A separable force with a repulsive part

An s wave u(r), with u(0) = 0, has the energy ∫u′² − g(∫Au)² + h(∫Bu)², where A = e^(−r/2), B = e^(−3r), g = 60 and h = 24. Enclose its lowest energy E₀.

Bounds are rounded outwards (lower ones down, upper ones up), and the test's values are rounded towards 1. Gaps and percentages come from the rounded numbers as printed.

Dropping both positive terms, E₀ ≥ −g∫A² = −60(1) = −60. To keep the kinetic energy, let [·, ·] be the form of the inverse of κ² − d²/dr², so that [e^(−ar), e^(−br)] = 1/((a + b)(a + κ)(b + κ)). By Cauchy–Schwarz, E₀ ≥ −κ² exactly when g([A, A] − [A, B]²/(1/h + [B, B])) ≤ 1.

Without the repulsion, κ = 8 passes, as g[A, A] = 60(4/289) = 240/289 ≤ 1. So E₀ ≥ −64.

At κ = 15/2, [A, A] = 1/64, [A, B] = 1/294 and [B, B] = 2/1323. The test gives 60(1/64 − (1/294)²/(457/10584)) ≤ 0.922, so E₀ ≥ −225/4.

At κ = 7, [A, A] = 4/225, [A, B] = 2/525 and [B, B] = 1/600. The test gives 60(4/225 − (2/525)²/(13/300)) ≥ 1.046, so E₀ < −49.

So −56.3 ≤ E₀ ≤ −49.0, a gap of 14% of the binding energy. Numerically (uncertified) E₀ ≈ −51.48. On the same scale the lower bounds −60.0, −64.0 and −56.3 miss it by 17%, 24% and 9.4%, and the upper by 4.8%.